Ground-state conditions that use the Hamiltonian: 4 electrons in 5 orbitals of propargyl alcohol with its C1–C2 bond stretched to 2.90 Å

Propargyl alcohol (C₃H₄O, SMILES C#CCO, with its heavy atoms numbered from the left), with its C1–C2 bond stretched from 1.20 to 2.90 Å. Bond lengths in Å: C1–H5 1.05. We keep 4 electrons in 5 localized RHF/6-31G orbitals, and freeze the other 26. Filled in the mean field: 1 = σ(C1–H5), 2 = π(C1–C2). Empty: 3 = π*(C1–C2), 4 = p(C1), 5 = σ*(C1–H5).

H = Σ h_pq E_pq + ½ Σ (pq|rs)(E_pq E_rs − δ_qr E_ps), where E_pq = a_p†a_q + b_p†b_q, and a and b annihilate up and down electrons. Our bounds are for this finite model, defined by these rounded integrals, with h_pq = h_qp, (pq|rs) = (qp|rs) = (rs|pq) and all others zero. All energies are in millihartree.
h11 = −2054, h22 = −1144, h33 = −1138, h44 = −1503, h55 = −1082, h12 = −1, h13 = −1, h15 = −101, h23 = −304, h25 = 2, h35 = 5, h45 = 1
(11|11) = 715, (11|22) = 300, (11|33) = 317, (11|44) = 500, (11|55) = 647, (22|22) = 339, (22|33) = 363, (22|44) = 334, (22|55) = 300, (33|33) = 397, (33|44) = 354, (33|55) = 317, (44|44) = 609, (44|55) = 492, (55|55) = 635
(12|12) = 18, (13|13) = 20, (14|14) = 41, (15|15) = 160, (23|23) = 182, (24|24) = 14, (25|25) = 11, (34|34) = 15, (35|35) = 14, (45|45) = 27
(11|13) = 1, (11|15) = −2, (11|23) = 162, (11|25) = −1, (22|15) = 57, (22|23) = −1, (33|15) = 67, (33|23) = −11, (44|15) = 117, (44|23) = 168, (55|13) = 1, (55|15) = −10, (55|23) = 153, (55|25) = −1
(12|13) = 19, (12|25) = 11, (12|35) = 13, (13|25) = 12, (13|35) = 14, (14|45) = 29, (15|23) = 42, (24|34) = 14, (25|35) = 12

We want to raise a lower bound on the energy E of the lowest singlet by using that it is an eigenstate, and not just any state. The variational 2-RDM (two-electron reduced density matrix) lower bound, or bootstrap, is a semidefinite program. Its unknowns are the one- and two-body moments (expectation values), and it minimizes ⟨H⟩ under conditions that the true state meets. The moments that it finds, the minimizer, need not be those of any state. They can be taken real, and averaged over spin rotations. They obey the sum rules ⟨N⟩ = 4, ⟨E_pq N⟩ = 4⟨E_pq⟩ and ⟨S²⟩ = 0, with ⟨b_p†a_q S₊⟩ = 0 since S₊ = Σ a_p†b_p annihilates a singlet. The usual conditions are ⟨O†O⟩ ≥ 0 for every O that removes two electrons (the P condition), adds two (Q) or moves one (G), and each splits into a singlet and a triplet block by the spin of O. We first tried the removal, attachment and spin-flip conditions below on top of P, Q and G, with thresholds just under the exact ones, but together they closed under 1% of the gap. So, to give them more to do, we start with Q and G alone. At each step we try further conditions, going on to larger ones, up to a limit, if none gains much. We shortlist them by their results, and from that list keep the cheapest that gains at least three quarters as much as the best.

For orbital 1, say, α1 = a1†a1, β1 = b1†b1, α1′ = 1 − α1, n1 = E11, q1 = n1 − 1, S1 is its spin, and z1, s1 and d1 project on zero, single and double occupation. A configuration lists the number of electrons in each orbital. The upper bound comes from a trial state, here the lowest singlet eigenvector, at −4323.864. Its main configurations, with their weights rounded down, are 21010 57.3%, 20110 41.5%, 01012 0.41%, 00112 0.29%, 11011 0.15%, 10111 0.10%. Numbers are computed in floating point unless they are called proved. Proved bounds are rounded outwards. Unproved energies and gains can be off by 1 in their last digit, as we round them so that they add up. Working uses the printed numbers, an expectation value given without working uses the unrounded moments, and a 0 may be a small number rounded.

If O takes the state into sectors whose energies are all at least E + Δ, then ⟨O†[H, O]⟩ ≥ Δ⟨O†O⟩. With O a combination of single annihilators (removal) or creators (attachment), this is a matrix condition on the two-body moments, as in the extended Koopmans theorem. For spin flips, O is a combination of the a_p†b_q, and we add the same inequality for O†, which cancels the three-body terms.

We need proved thresholds Δ. The trial state proves E ≤ −4323.864, and P, Q and G prove these bounds on the neighbouring sectors, all rounded outwards.
Removing an electron gives a doublet, at least −3980.375. So removal energies are at least −3980.375 − (−4323.864) ≥ 343.
Adding an electron gives a doublet, at least −4256.837. So attachment energies are at least −4256.837 − (−4323.864) ≥ 67.
Flipping a spin gives a triplet, at least −4327.485. So spin-flip energies are at least −4327.485 − (−4323.864) ≥ −4.

Step 1. Q and G give −4343.415, which leaves a gap of 19.551. We show a few of the moments, rounded, in units of 10⁻³. We mostly pick ones that differ a lot from the trial state's, or that a test below depends on.
moment | meaning | trial state | minimizer
q2 | excess electrons in π(C1–C2) | −419 | −70
q4 | excess electrons in p(C1) | 0 | −460
E32 | an electron from π(C1–C2) to π*(C1–C2) | −493 | −238
E32² | a pair from π(C1–C2) to π*(C1–C2) | 0 | −572
E34² | a pair from p(C1) to π*(C1–C2) | 0 | −174
E51² | a pair from σ(C1–H5) to σ*(C1–H5) | −168 | −200
E42E34 | electrons from π(C1–C2) to p(C1) and from p(C1) to π*(C1–C2) | −492 | −127
Against the trial state, the minimizer changes the terms of H that move no electrons by −32.74. Among the others, it saves most on moving a pair from π(C1–C2) to π*(C1–C2) (−104.09).

The largest Δ at which each condition holds in the trial state is 371 for removal, 116 for attachment and −1 for spin flips, and in the minimizer 363, 153 and −25. That leaves out the eigenvectors of the right-hand side's matrix with eigenvalues under 0.0001.

At each step we search separately for broken removal, attachment and spin-flip inequalities, and reserve up to two numbered tests for them in this step, and up to one in each later step, even if other kinds of test promise more. To find the other numbered tests, we scan thousands of simple inequalities at the minimizer, and pick a few that it breaks, favouring short ones with a large estimated gain.

(1) This tests the energy of flipping a spin in p(C1), with O = a4†b4. We write out the commutator's largest terms, with the moments as plain numbers, and add the others last.
⟨[O†, [H, O]]⟩ = ⟨(112/3) S2·S4 + 40 S3·S4 − (112/3) E42E34 − (56/3) E32 − (232/3) E41E54 − (56/3) E32q4 − (116/3) E51 + …⟩ = (112/3)(−0.3426) + 40(−0.241) − (112/3)(−0.1266) − (56/3)(−0.238) − (232/3)(−0.0443) − (56/3)(0.1099) − (116/3)(−0.0252) + (−0.83) ≈ −11.74
⟨O†O + OO†⟩ = ⟨s4⟩ = 0.7848
With Δ = −4, ⟨[O†, [H, O]]⟩ − Δ⟨O†O + OO†⟩ = −11.74 + 4(0.7848) ≈ −8.6, which is impossible. The trial state gives 7.38. Mixing in 8.6/15.98 ≈ 54% of the trial state would repair it, so alone it can close at most that much of the gap.

(2) This tests the amplitude for moving a pair from p(C1) to π*(C1–C2) with the P operators u = a4b4, v = a2b3 and w = a3b3.
⟨u†u⟩ = ⟨α4β4⟩ = −122, which is already impossible
⟨v†v⟩ = ⟨α2β3⟩ = −11, which is already impossible
⟨w†w⟩ = ⟨α3β3⟩ = 121
⟨u†v⟩ = ⟨a2†b3†b4a4⟩ = −42
⟨u†w⟩ = ⟨a3†b3†b4a4⟩ = −87
⟨v†w⟩ = ⟨a3†a2β3⟩ = −12
For O = 2u + v + w, ⟨O†O⟩ = 4(−122) + (−11) + 121 + 4(−42) + 4(−87) + 2(−12) = −918, which is impossible. The trial state gives 1.3.

Erdahl's T1 condition is ⟨O†O + OO†⟩ ≥ 0 for any sum O of products of three annihilators. The three-body terms cancel. Three sets in braces give the orbitals for each of O's three factors. We can ask that a few orbitals have a positive reduced density matrix, with only the electron numbers and spins that the other orbitals can complete. Its higher moments are new unknowns, shared with any other condition on those orbitals.
A condition's cost is its number of Lagrange multipliers: one for an equation or inequality, and r(r + 1)/2 for each spin block with r rows, which makes 1000 for P, Q and G. Its least eigenvalue is that of its matrix at the current minimizer, in the moments' units, with a row for each distinct product of operators. Its gain is the rise in the bound when we add it and solve again. A density matrix has a row for each allowed state. Higher moments are chosen to make the least eigenvalue as large as possible, even where kept conditions share them.
To search for good orbitals for a type of condition, we estimate the gains of many choices, solve with up to three of the most promising, and list the best. Other candidates may just take the orbitals of a numbered test. In all we solve with 10 conditions, and list 9.
condition | cost | least eigenvalue | gain
(1) alone | 1 | – | 0.200
attachment energies ≥ 67 | 15 | – | 0.000
removal energies ≥ 343 | 15 | – | 0.000
triplet P | 55 | −2.4 | 0.771
(2) for every choice of orbitals | 60 | – | 8.107
density matrix of {2,3,4} | 91 | −30 | 14.444
T1 on {2,4}{3,4}{1,2,4} | 101 | −145 | 9.378
singlet P | 120 | −251 | 16.555
spin-flip energies ≥ −4 | 325 | – | 4.906
We keep the density matrix of {2,3,4}, and the gap falls to 5.107.

Step 2. The unit is now 10⁻⁴.
moment | meaning | trial state | minimizer
q2 | excess electrons in π(C1–C2) | −4193 | −2811
q4 | excess electrons in p(C1) | 0 | −1739
s4 | p(C1) singly occupied | 10000 | 8260
n3q4 | electrons in π*(C1–C2) times excess electrons in p(C1) | 0 | −1125
E32² | a pair from π(C1–C2) to π*(C1–C2) | 0 | −1664

(3) X = β1′ + α2 + α3 + α4 − α1′ − 1 takes integer values, so X(X − 1) ≥ 0.
⟨½X(X − 1)⟩ = ⟨1 + 2 α1′ − β1′ − α2 − α3 − α4 − α1′β1′ − α1′α2 + β1′α2 − α1′α3 + β1′α3 − α1′α4 + β1′α4 + α2α3 + α2α4 + α3α4⟩ = 10000 + 2(128) − 128 − 3594 − 2299 − 4131 − 124 − 56 + 54 − 52 + 50 − 44 + 42 + 2 + 15 + 7 = −2, which is impossible. The trial state gives 6.4.

(4) An orbital that is empty or doubly occupied acts as a spin ½ (Anderson's pseudospin), which adding a pair flips. W = ¼[(n4 − 1)(n5 − 1) − (E45² + E54²)] is a product of the pseudospins of p(C1) and σ*(C1–H5). It is ¼ or −¾ if neither is singly occupied, and otherwise 0. So W ≤ ¼(1 − s4).
⟨¼(1 − s4) − W⟩ = ⟨¼ + ¼ q4 − ¼ s4 − ¼ q4n5 + ½ E54²⟩ = 2500 + ¼(−1739) − ¼(8260) − ¼(−83) + ½(−728) = −343, which is impossible. The trial state gives 0.

Braces limit O to some orbitals. The stability condition is ⟨[O†, [H, O]]⟩ ≥ 0 for every combination O of the E_pq, which keeps N and S and so can't lower the energy.
condition | cost | least eigenvalue | gain
attachment energies ≥ 67 | 15 | – | 0.000
removal energies ≥ 343 | 15 | – | 0.000
density matrix of {4,5} | 15 | −172 | 0.988
(4) for every choice of orbitals | 20 | – | 0.956
(3) for every choice of orbitals | 20 | – | 0.027
T1 on {1,4,5} | 37 | −341 | 1.054
triplet P | 55 | −11 | 0.026
singlet P | 120 | −452 | 2.589
spin-flip energies ≥ −4 | 325 | – | 0.000
stability condition | 325 | – | 0.000
The last addition has cut the gain of spin-flip energies ≥ −4 from 4.906 to 0.000. We keep singlet P, and the gap falls to 2.518.

Step 3.
moment | meaning | trial state | minimizer
q4 | excess electrons in p(C1) | 0 | −1625
s4 | p(C1) singly occupied | 10000 | 8373
z1 | σ(C1–H5) empty | 80 | 105
S1·S4 | spin correlation of σ(C1–H5) and p(C1) | −1 | 16
E32² | a pair from π(C1–C2) to π*(C1–C2) | 0 | −1497

(5) The spin of p(C1) can couple to σ(C1–H5) only while that holds one electron, and S1·S4 is −¾ in a singlet and ¼ in a triplet. So S1·S4 ≤ ¼ s1.
⟨¼ s1 − S1·S4⟩ = ¼(4) − 16 = −15, which is impossible. The trial state gives 8.1.

T2 is like T1, but for products of a creator followed by two annihilators.
(6) This tests the amplitude for moving two electrons from σ(C1–H5) and π*(C1–C2) to π(C1–C2) and σ*(C1–H5) with the T2 operators u = b1†a1a5, v = b2†a1a3 and w = b3†a1a3, writing (u,v) for ⟨u†v + vu†⟩.
(u,u) = ⟨α1β1′α5 + α1′β1α5′⟩ = ⟨α1′ − α1′β1′ − α1′α5 + β1′α5⟩ = 107 − 105 − 98 + 96 = 0
(v,v) = ⟨α1β2′α3 + α1′β2α3′⟩ = ⟨α3 + α1′β2 − α1′α3 − β2α3⟩ = 2278 + 42 − 29 − 9 = 2282
(w,w) = ⟨α1α3β3′ + α1′α3′β3⟩ = ⟨α3 − α1′α3 + α1′β3 − α3β3⟩ = 2278 − 29 + 25 − 519 = 1755
(u,v) = ⟨−a5†b2†b1a3⟩ = 165
(u,w) = ⟨−a5†b3†b1a3⟩ = −114
(v,w) = ⟨b3†b2α1′ − b3†b2α3⟩ = −13 − 28 = −41
For O = 20u − v + w, (O,O) = 400(0) + 2282 + 1755 − 40(165) + 40(−114) − 2(−41) = −7041, which is impossible. The trial state gives 2505. So alone it can close at most 7041/9546 ≈ 74% of the gap.

We solve with 9 conditions, and list 8.
condition | cost | least eigenvalue | gain
(6) alone | 1 | – | 1.134
attachment energies ≥ 67 | 15 | – | 0.000
density matrix of {1,4} | 15 | −7.5 | 0.375
removal energies ≥ 343 | 15 | – | 0.000
triplet P | 55 | −2.2 | 0.010
T2 on {1,2,3}†{1}{3,5} | 99 | −19 | 1.319
T1 on {1,5}{3,5}{1,2,5} | 101 | −39 | 1.318
spin-flip energies ≥ −4 | 325 | – | 0.000
We keep (6) alone, and the gap falls to 1.384.

Step 4.
moment | meaning | trial state | minimizer
d5 | σ*(C1–H5) doubly occupied | 71 | 88
q4 | excess electrons in p(C1) | 0 | −1008
s4 | p(C1) singly occupied | 10000 | 8984
S4·S5 | spin correlation of p(C1) and σ*(C1–H5) | −20 | −26
E32² | a pair from π(C1–C2) to π*(C1–C2) | 0 | −929
Against the trial state, the minimizer changes the terms of H that move no electrons by +1.27. Among the others, it saves most on moving a pair from π(C1–C2) to π*(C1–C2) (−16.90).

(7) W = 2 S4·S5 + S3·S5 vanishes unless σ*(C1–H5) has an unpaired electron. If only orbital 4 has one too, W ≥ −3/2, and if only 3 has, W ≥ −¾. If both have, W is ¾ in the quartet and −¾ ± ½√3 in the doublets. So, rounding down, W ≥ −(13/8) s5.
⟨(13/8) s5 + 2 S4·S5 + S3·S5⟩ = (13/8)(18) + 2(−26) + (−1) = −23.75, which is impossible. The trial state gives 2.7.

T2′ extends T2 by letting each of its two squares add its own single annihilators, on any of the same orbitals, to O.
We solve with 15 conditions, and list 11.
condition | cost | least eigenvalue | gain
removal energies ≥ 343 | 15 | – | 0.000
attachment energies ≥ 67 | 15 | – | 0.000
T1 on {1}{1,5}{1,2,4} | 31 | −18 | 0.081
triplet P | 55 | −0.98 | 0.000
T2′ on {4,5} | 81 | −8.8 | 0.039
density matrix of {3,4,5} | 91 | −1.0 | 0.046
T2 on {1,2,3}†{1}{3,5} | 99 | −11 | 0.185
T1 on {2,5}{1,2,3}{1,3,5} | 181 | −31 | 0.534
T2 on {1,2,5}†{4}{1,2,5} | 216 | −42 | 0.335
T1 on {1,2,3,5} | 220 | −32 | 0.573
spin-flip energies ≥ −4 | 325 | – | 0.000
We keep T1 on {2,5}{1,2,3}{1,3,5}, and the gap falls to 0.850.

Step 5.
moment | meaning | trial state | minimizer
q4 | excess electrons in p(C1) | 0 | −1526
s4 | p(C1) singly occupied | 10000 | 8456
z1 | σ(C1–H5) empty | 80 | 89
S1·S2 | spin correlation of σ(C1–H5) and π(C1–C2) | −12 | −22
E32² | a pair from π(C1–C2) to π*(C1–C2) | 0 | −1402

(8) This tests the amplitude for moving an electron from π(C1–C2) to π*(C1–C2) with the T2 operators u = b1†a1a2 and v = b1†a1a3.
(u,u) = ⟨α1β1′α2 + α1′β1α2′⟩ = ⟨α1′ − α1′β1′ − α1′α2 + β1′α2⟩ = 103 − 89 − 57 + 42 = −1, which is already impossible
(v,v) = ⟨α1β1′α3 + α1′β1α3′⟩ = ⟨α1′ − α1′β1′ − α1′α3 + β1′α3⟩ = 103 − 89 − 23 + 18 = 9
(u,v) = ⟨−a3†a2α1′ + a3†a2β1′⟩ = −(−20) + (−12) = 8
For O = 2u − v, (O,O) = 4(−1) + 9 − 4(8) = −27, which is impossible. The trial state gives 3.8.

We solve with 10 conditions, and list 8.
condition | cost | least eigenvalue | gain
(8) with any coefficients | 3 | −5.7 | 0.045
T2 on {1}†{1}{2,3} | 13 | −5.7 | 0.045
removal energies ≥ 343 | 15 | – | 0.000
attachment energies ≥ 67 | 15 | – | 0.000
triplet P | 55 | −19 | 0.001
T1 on {1,5}{1,5}{2,3,4} | 84 | −14 | 0.136
density matrices of {1,2,3} and {1,4,5} | 182 | −4.1 | 0.522
spin-flip energies ≥ −4 | 325 | – | 0.000
We keep the density matrices of {1,2,3} and {1,4,5}, and the gap falls to 0.328.

How much does the threshold matter? The least spin-flip energy, from the sectors' lowest eigenvalues, is −1.2. We impose the spin-flip condition with several thresholds, valid or not.
Δ | bound at the start | with our other additions
−204 | −4343.415 | −4324.192
−4 | −4338.509 | −4324.192
3 | −4331.371 | −4323.141
28 | over 100 above the trial state | over 100 above the trial state
98 | over 100 above the trial state | over 100 above the trial state
From Δ = 3 on, a result lies above the trial state's −4323.864. So a threshold that is only guessed can give a false bound.

Our five additions cost 575. Leaving out each addition in turn would lose 0.031, 0.475, 0.000, 0.193 and 0.522. So (6) could now be dropped. For comparison, P, Q and G leave 2.615 alone, or 0.000 with all of T2′.

For the conditions that we kept, the Lagrange multipliers write H as a constant plus terms with nonnegative expectation values (a sum-of-squares certificate, too long to print). Rounding them and the trial state, checking in exact arithmetic and rounding the result outwards proves −4324.193 ≤ E ≤ −4323.864.
Evaluating the certificate in the trial state shows where the remaining gap is, rounded so as to add up: 0.046 in Q, 0.023 in G, 0.018 in the density matrix of {2,3,4}, 0.007 in singlet P, 0.138 in T1 on {2,5}{1,2,3}{1,3,5} and 0.096 in the density matrices of {1,2,3} and {1,4,5}. The other condition has under 0.001.